An electron in a tetragonal nanocrystal with 18 facets

In nm, the crystal is cut out by z ≤ 4, x + y + z ≤ 8 and 2x + z ≤ 14, with their images under all sign changes and the exchange of x and y. Bound the lowest eigenvalue λ of the continuum −∇² with hard walls, and the confinement energy 38.1λ/m meV for an effective mass of m = 0.04 electron masses.

Bounds are rounded outwards (lower ones down, upper ones up). Gaps, percentages and energies in meV come from the printed bounds.

facet | copies | corners | area | distance from (0, 0, 0) | copies×area/distance
z = 4 | 2 | (0, −4, 4), (4, 0, 4), (0, 4, 4), (−4, 0, 4) | 32 | 4 | 16
x + y + z = 8 | 8 | (7, 1, 0), (1, 7, 0), (0, 6, 2), (0, 4, 4), (4, 0, 4), (6, 0, 2) | 22√3 | 8√3/3 | 66
2x + z = 14 | 8 | (7, −1, 0), (7, 1, 0), (6, 0, 2) | √5 | 14√5/5 | 20/7

The volume is 256/3 + 1408/3 + 112/3 = 592, and a ball of that volume has a lower level (Faber–Krahn), so λ ≥ 0.3637. A trial state that is constant on scaled copies of the surface gives λ ≤ π²Σ(area/distance)/(3×volume) ≈ π²×84.857/(3×592.00), at most 0.4716.

The section at height z or −z has the area S = 124 − 28z + z² for 0 ≤ z ≤ 2 and 128 − 32z + 2z² for 2 ≤ z ≤ 4. By Faber–Krahn in the plane it costs at least V = (2.4048255…)²π/S, so the lowest level of −f″ + Vf is a lower bound. With each slab's least V, integrate −f″ + Vf = 0.351f downwards from f(4) = 0:

down to z | largest S | V ≥ | −f′/f
3.75 | 36.13 | 0.502 | 4.01
3.5 | 40.50 | 0.448 | 2.02
3.25 | 45.13 | 0.402 | 1.35
3 | 50.00 | 0.363 | 1.01
2.75 | 55.13 | 0.329 | 0.803
2.5 | 60.50 | 0.300 | 0.658
2.25 | 66.13 | 0.274 | 0.548
2 | 72.00 | 0.252 | 0.460
1.75 | 78.06 | 0.232 | 0.386
1.5 | 84.25 | 0.215 | 0.321
1.25 | 90.56 | 0.200 | 0.262
1 | 97.00 | 0.187 | 0.207
0.75 | 103.6 | 0.175 | 0.155
0.5 | 110.3 | 0.164 | 0.104
0.25 | 117.1 | 0.155 | 0.053
0 | 124.0 | 0.146 | 0.0019

With no node and f still growing at the middle, λ ≥ 0.351. Among states even under x → −x, y → −y and z → −z, Liu's Crouzeix–Raviart bound (9184 faces) puts the first two levels above 0.381 and 0.957. Given the second, Lehmann–Goerisch turns each Ritz upper bound into a lower one, here with polynomials on 49 tetrahedra:

degree | functions | lower | upper | gap/upper | time
2 | 79 | 0.3991 | 0.4048 | 1.4% | 20 ms
3 | 250 | 0.40135 | 0.40158 | 0.057% | 40 ms
4 | 574 | 0.401440 | 0.401484 | 0.011% | 70 ms
6 | 1877 | 0.4014606 | 0.4014661 | 0.0014% | 0.5 s

With 0.4014606 ≤ λ ≤ 0.4014661, the energy is 382.391 to 382.397 meV, of which Faber–Krahn proves 91% and the slices 87%. The lowest level that is odd under x → −x lies in [0.75318, 0.75331], by the same method, so it is 335.00 to 335.14 meV higher. The lowest level that is odd under z → −z lies in [0.93469, 0.93493], by the same method, so it is 507.89 to 508.13 meV higher.